Can one electron bind four equal nuclei as an irregular planar cluster? Bounding the critical charge with a few certificates

An electron moves around these fixed nuclei, whose positions in bohr are R times these (x, y, z):
  1: charge 1 at (−1.3, 0, 0)
  2: charge 1 at (−0.1, −0.1, 0)
  3: charge 1 at (0.5, 0.5, 0)
  4: charge 1 at (0.9, −0.4, 0)
E(R) is the ground-state energy. In atomic units, without the constant repulsion between the nuclei, H = −∇²/2 + V, where V is the sum over the nuclei of −(charge)/(distance from the nucleus). Write Δ for ∇².

The nuclei repel with an energy C/R, where C, the sum of their inverse distances at R = 1, is just over 4.964. If every nucleus has charge Z ≤ 2 instead, and all distances are divided by Z, the total energy is Z²(E(R) + ZC/R). An atom and bare nuclei far apart have −Z²/2. So the shape is bound only if
  ZC < −R(E(R) + 1/2).
Variational calculations with many Gaussians find the right side largest near R = 3, where E ≈ −1.5813 makes it 3.244 (computed). So the condition can be met up to about Z = 0.654. The task is to prove, without a basis set, that the right side is at most K = 3.34 for every R up to 10.

A few values of R are enough. With lengths in units of R, R²H is the kinetic energy plus R times a fixed potential, so R²E(R) is a minimum of linear functions of R. It is therefore concave, and lies above its chords. It is 0 at R = 0. The claim is that it lies above the parabola −R²/2 − KR. If a proved bound E ≥ e puts it above by a margin
  m = R²(1/2 + e) + KR,
call √(2m) that point's radius. The chord between two points R₁ < R₂ stays above the parabola if R₂ − R₁ is at most the sum of their radii, since the tangent from each point touches the parabola one radius away. So it is enough to cover the range from 0 to 10 with intervals of these radii, the last of them centred at 10 or beyond.

The local energy of φ = exp(−S) is
  W = Hφ/φ = V + ΔS/2 − |∇S|²/2.
For any state ψ, integration by parts gives ⟨ψ|H − W|ψ⟩ = ∫|∇ψ − ψ∇φ/φ|²/2 ≥ 0, so E ≥ inf W (Barta's inequality). Here S must be finite inside the region. It may have cusps, but no kink across a surface, which would add a delta function to W. “Proved” means that W ≥ the bound was verified for all configurations by interval arithmetic on boxes, with 1/r as a coordinate far away, and with each pole bounded through its coefficient. Proved bounds on E, and their radii, are rounded down.

Terms that are alike share a coefficient, and are written as sums:
  Σ is over all the nuclei
  Σ_A is over nucleus 1
  Σ_B is over nucleus 2
  Σ_C is over nucleus 3
  Σ_D is over nucleus 4
  Σ_K is over the pair (2, 3), 0.85R apart
  Σ_L is over the pair (3, 4), 0.98R apart
  Σ_T is over the triple (2, 3, 4)
Inside a sum, a, b and d are the electron's distances from the first, second and third nucleus. So |∇a| = 1 and Δa = 2/a, and c = ∇a·∇b is the cosine of the angle between the directions to the two nuclei. Also r² = x² + y² + z².

Each new term in S comes from a scan of simple ones, with constants sized from the charges and the variational calculation at that R. Every candidate in turn is added, with all the coefficients roughly optimized, and one is picked by how much of the gap to the computed E it closes, with a penalty for its length. The other candidates shown are sampled afterwards, favouring those that gain, but leaving out any that beat it or nearly tie.

Round 1. Try R = 1. There E ≈ −3.22 (computed), which would allow a radius of 1.1. With only the terms Σ_A(a), Σ_B(a), Σ_C(a) and Σ_D(a), S loses too much of the margin. Try about 80 candidates for another term, including these:
  term | best bound | radius
  ln(Σ(1/(2 + a))) | −3.69 | 0.55
  ln(Σ(exp(−1.2a))) | −3.35 | 0.99
  1/Σ(1/(2 + a)) | −3.41 | 0.93
Keep ln(Σ(exp(−1.2a))).
With S = 0.04 Σ_A(a) + 0.3 Σ_B(a) + 0.2 Σ_C(a) + 0.12 Σ_D(a) − 1.24 ln(Σ(exp(−1.2a))), E ≥ −3.36 is proved.
So m = 1²(1/2 − 3.36) + 3.34×1 ≈ 0.480, and the radius is at least 0.97, which reaches from 0.03 to 1.97. That leaves a hole between 0 and 0.03.

Round 2. Try R = 0.02, inside the hole. There E ≈ −7.95 (computed), which would allow a radius of 0.36.
With S = −0.2 Σ_A(a) − 0.2 Σ_B(a) − 0.2 Σ_C(a) − 0.2 Σ_D(a) − 4 ln(Σ(exp(−1.2a))), E ≥ −9 is proved.
So m = 0.02²(1/2 − 9) + 3.34×0.02 ≈ 0.0634, and the radius is at least 0.35, which reaches from 0 to 0.37. The intervals now reach R = 1.97.

Round 3. Step beyond the intervals by about the last radius, and try R = 2.3. There E ≈ −1.896 (computed), which would allow a radius of 0.77. The terms so far give at best −1.981 (computed), which loses too much of the margin. Try about 250 candidates for another term, including these:
  term | best bound | radius
  ln(0.5 Σ_A(exp(−a)) + Σ_B(exp(−a)) + Σ_C(exp(−a)) + Σ_D(exp(−a))) | −1.963 | none
  ln(Σ_A(exp(−2a)) + 0.7 Σ_B(exp(−2a)) + Σ_C(exp(−2a)) + Σ_D(exp(−2a))) | −1.969 | none
  ln(1.5 Σ_A(exp(−a)) + Σ_B(exp(−a)) + Σ_C(exp(−a)) + Σ_D(exp(−a))) | −1.980 | none
Keep ln(0.5 Σ_A(exp(−a)) + Σ_B(exp(−a)) + Σ_C(exp(−a)) + Σ_D(exp(−a))). That is still too low, so try about 270 candidates for another term, including these:
  term | best bound | radius
  ln(Σ_A(exp(−1.2a)) + Σ_B(exp(−1.2a)) + Σ_C(exp(−1.2a)) + 2 Σ_D(exp(−1.2a))) | −1.945 | 0.28
  ln(Σ(a)) | −1.950 | 0.15
  Σ_A(1/(5 + a²)) | −1.962 | none
  Σ_A(1/(1 + a²)) | −1.963 | none
Keep ln(Σ_A(exp(−1.2a)) + Σ_B(exp(−1.2a)) + Σ_C(exp(−1.2a)) + 2 Σ_D(exp(−1.2a))). That is still too low, so try about 230 candidates for another term, including these:
  term | best bound | radius
  Σ_L(1/(5 + ab)) | −1.942 | 0.33
  Σ_K(ln(a + b)) | −1.937 | 0.40
  Σ_L(1/(1 + ab)) | −1.943 | 0.31
Keep Σ_K(ln(a + b)). That is still too low, so try about 250 candidates for another term, including these:
  term | best bound | radius
  Σ_D(a²/(3 + a)) | −1.934 | 0.44
  xy/(5 + r²) | −1.935 | 0.43
  ln(Σ_A(exp(−0.8a)) + 2 Σ_B(exp(−0.8a)) + Σ_C(exp(−0.8a)) + Σ_D(exp(−0.8a))) | −1.924 | 0.55
  ln(Σ_A(exp(−a)) + 2 Σ_B(exp(−a)) + Σ_C(exp(−a)) + Σ_D(exp(−a))) | −1.926 | 0.53
Keep ln(Σ_A(exp(−0.8a)) + 2 Σ_B(exp(−0.8a)) + Σ_C(exp(−0.8a)) + Σ_D(exp(−0.8a))).
With S = 0.07 Σ_A(a) + 0.04 Σ_B(a) + 0.16 Σ_C(a) + 0.1 Σ_D(a) + 0.48 ln(Σ(exp(−1.2a))) − 1.7 ln(0.5 Σ_A(exp(−a)) + Σ_B(exp(−a)) + Σ_C(exp(−a)) + Σ_D(exp(−a))) + 0.3 ln(Σ_A(exp(−1.2a)) + Σ_B(exp(−1.2a)) + Σ_C(exp(−1.2a)) + 2 Σ_D(exp(−1.2a))) − 0.11 Σ_K(ln(a + b)) − 0.7 ln(Σ_A(exp(−0.8a)) + 2 Σ_B(exp(−0.8a)) + Σ_C(exp(−0.8a)) + Σ_D(exp(−0.8a))), E ≥ −1.927 is proved.
So m = 2.3²(1/2 − 1.927) + 3.34×2.3 ≈ 0.133, and the radius is at least 0.51, which reaches from 1.79 to 2.81. The intervals now reach R = 2.81.

Round 4. Step beyond the intervals by about the last radius, and try R = 3.3. There E ≈ −1.481 (computed), which would allow a radius of 0.82. The terms so far lose over half of the margin, but a new term, picked from about 260 candidates, gains too little to keep.
With S = 0.067 Σ_A(a) + 0.087 Σ_B(a) + 0.156 Σ_C(a) + 0.105 Σ_D(a) + 0.43 ln(Σ(exp(−1.2a))) − 1.5 ln(0.5 Σ_A(exp(−a)) + Σ_B(exp(−a)) + Σ_C(exp(−a)) + Σ_D(exp(−a))) + 0.24 ln(Σ_A(exp(−1.2a)) + Σ_B(exp(−1.2a)) + Σ_C(exp(−1.2a)) + 2 Σ_D(exp(−1.2a))) − 0.15 Σ_K(ln(a + b)) − 0.5 ln(Σ_A(exp(−0.8a)) + 2 Σ_B(exp(−0.8a)) + Σ_C(exp(−0.8a)) + Σ_D(exp(−0.8a))), E ≥ −1.507 is proved.
So m = 3.3²(1/2 − 1.507) + 3.34×3.3 ≈ 0.0558, and the radius is at least 0.33, which reaches from 2.97 to 3.63. That leaves a hole between 2.81 and 2.97.

Round 5. Try R = 2.9, inside the hole. There E ≈ −1.619 (computed), which would allow a radius of 0.74. The terms so far lose over half of the margin, but a new term, picked from about 230 candidates, gains too little to keep.
With S = 0.072 Σ_A(a) + 0.075 Σ_B(a) + 0.16 Σ_C(a) + 0.099 Σ_D(a) + 0.49 ln(Σ(exp(−1.2a))) − 1.6 ln(0.5 Σ_A(exp(−a)) + Σ_B(exp(−a)) + Σ_C(exp(−a)) + Σ_D(exp(−a))) + 0.25 ln(Σ_A(exp(−1.2a)) + Σ_B(exp(−1.2a)) + Σ_C(exp(−1.2a)) + 2 Σ_D(exp(−1.2a))) − 0.13 Σ_K(ln(a + b)) − 0.56 ln(Σ_A(exp(−0.8a)) + 2 Σ_B(exp(−0.8a)) + Σ_C(exp(−0.8a)) + Σ_D(exp(−0.8a))), E ≥ −1.644 is proved.
So m = 2.9²(1/2 − 1.644) + 3.34×2.9 ≈ 0.0650, and the radius is at least 0.36, which reaches from 2.54 to 3.26. The intervals now reach R = 3.63.

Round 6. Step beyond the intervals by about the last radius, and try R = 4. There E ≈ −1.300 (computed), which would allow a radius of 1.1. The terms so far give at best −1.3246 (computed), which loses too much of the margin. Try about 250 candidates for another term, including these:
  term | best bound | radius
  Σ_T(ln(a + b + d)) | −1.3244 | 0.58
  y²/√(5 + r²) | −1.3246 | 0.58
  ln(Σ_A(exp(−a)) + Σ_B(exp(−a)) + 2 Σ_C(exp(−a)) + Σ_D(exp(−a))) | −1.3213 | 0.66
  ln(Σ_A(exp(−1.2a)) + Σ_B(exp(−1.2a)) + 2 Σ_C(exp(−1.2a)) + Σ_D(exp(−1.2a))) | −1.3224 | 0.63
Keep ln(Σ_A(exp(−a)) + Σ_B(exp(−a)) + 2 Σ_C(exp(−a)) + Σ_D(exp(−a))). That still loses over half of the margin, but a new term, picked from about 240 candidates, gains too little to keep.
With S = 0.05 Σ_A(a) + 0.073 Σ_B(a) + 0.132 Σ_C(a) + 0.08 Σ_D(a) + 0.306 ln(Σ(exp(−1.2a))) − 0.4 ln(0.5 Σ_A(exp(−a)) + Σ_B(exp(−a)) + Σ_C(exp(−a)) + Σ_D(exp(−a))) + 0.06 ln(Σ_A(exp(−1.2a)) + Σ_B(exp(−1.2a)) + Σ_C(exp(−1.2a)) + 2 Σ_D(exp(−1.2a))) − 0.17 Σ_K(ln(a + b)) − ln(Σ_A(exp(−0.8a)) + 2 Σ_B(exp(−0.8a)) + Σ_C(exp(−0.8a)) + Σ_D(exp(−0.8a))) − 0.3 ln(Σ_A(exp(−a)) + Σ_B(exp(−a)) + 2 Σ_C(exp(−a)) + Σ_D(exp(−a))), E ≥ −1.324 is proved.
So m = 4²(1/2 − 1.324) + 3.34×4 ≈ 0.176, and the radius is at least 0.59, which reaches from 3.41 to 4.59. The intervals now reach R = 4.59.

Round 7. Step beyond the intervals by about the last radius, and try R = 5.1. There E ≈ −1.110 (computed), which would allow a radius of 1.5.
With S = 0.05 Σ_A(a) + 0.057 Σ_B(a) + 0.11 Σ_C(a) + 0.07 Σ_D(a) + 0.18 ln(Σ(exp(−1.2a))) + 0.2 ln(0.5 Σ_A(exp(−a)) + Σ_B(exp(−a)) + Σ_C(exp(−a)) + Σ_D(exp(−a))) − 0.2 Σ_K(ln(a + b)) − 1.3 ln(Σ_A(exp(−0.8a)) + 2 Σ_B(exp(−0.8a)) + Σ_C(exp(−0.8a)) + Σ_D(exp(−0.8a))) − 0.4 ln(Σ_A(exp(−a)) + Σ_B(exp(−a)) + 2 Σ_C(exp(−a)) + Σ_D(exp(−a))), E ≥ −1.134 is proved.
So m = 5.1²(1/2 − 1.134) + 3.34×5.1 ≈ 0.544, and the radius is at least 1.04, which reaches from 4.06 to 6.14. The intervals now reach R = 6.14.

Round 8. Step beyond the intervals by about the last radius, and try R = 7. There E ≈ −0.930 (computed), which would allow a radius of 2.1.
With S = 0.033 Σ_A(a) + 0.0561 Σ_B(a) + 0.077 Σ_C(a) + 0.046 Σ_D(a) + 0.02 ln(Σ(exp(−1.2a))) + 0.7 ln(0.5 Σ_A(exp(−a)) + Σ_B(exp(−a)) + Σ_C(exp(−a)) + Σ_D(exp(−a))) − 0.2 Σ_K(ln(a + b)) − 1.7 ln(Σ_A(exp(−0.8a)) + 2 Σ_B(exp(−0.8a)) + Σ_C(exp(−0.8a)) + Σ_D(exp(−0.8a))) − 0.35 ln(Σ_A(exp(−a)) + Σ_B(exp(−a)) + 2 Σ_C(exp(−a)) + Σ_D(exp(−a))), E ≥ −0.95 is proved.
So m = 7²(1/2 − 0.95) + 3.34×7 ≈ 1.33, and the radius is at least 1.63, which reaches from 5.37 to 8.63. The intervals now reach R = 8.63.

Round 9. The end of the range needs a certificate of its own, so try R = 10. There E ≈ −0.797 (computed), which would allow a radius of 2.7.
With S = 0.02 Σ_A(a) + 0.038 Σ_B(a) + 0.044 Σ_C(a) + 0.03 Σ_D(a) + 0.04 ln(Σ(exp(−1.2a))) + 0.9 ln(0.5 Σ_A(exp(−a)) + Σ_B(exp(−a)) + Σ_C(exp(−a)) + Σ_D(exp(−a))) − 0.16 Σ_K(ln(a + b)) − 2.1 ln(Σ_A(exp(−0.8a)) + 2 Σ_B(exp(−0.8a)) + Σ_C(exp(−0.8a)) + Σ_D(exp(−0.8a))) − 0.25 ln(Σ_A(exp(−a)) + Σ_B(exp(−a)) + 2 Σ_C(exp(−a)) + Σ_D(exp(−a))), E ≥ −0.813 is proved.
So m = 10²(1/2 − 0.813) + 3.34×10 ≈ 2.10, and the radius is at least 2.04, which reaches from 7.96 to 12.04. The intervals now reach R = 12.04.

These 9 certificates prove E(R) ≥ −1/2 − 3.34/R for all R ≤ 10. So at none of those sizes can one electron bind this shape if 0.673 ≤ Z ≤ 2, where the lower end is just over K/C. In particular, H₄³⁺ is not bound in this shape at any of these sizes.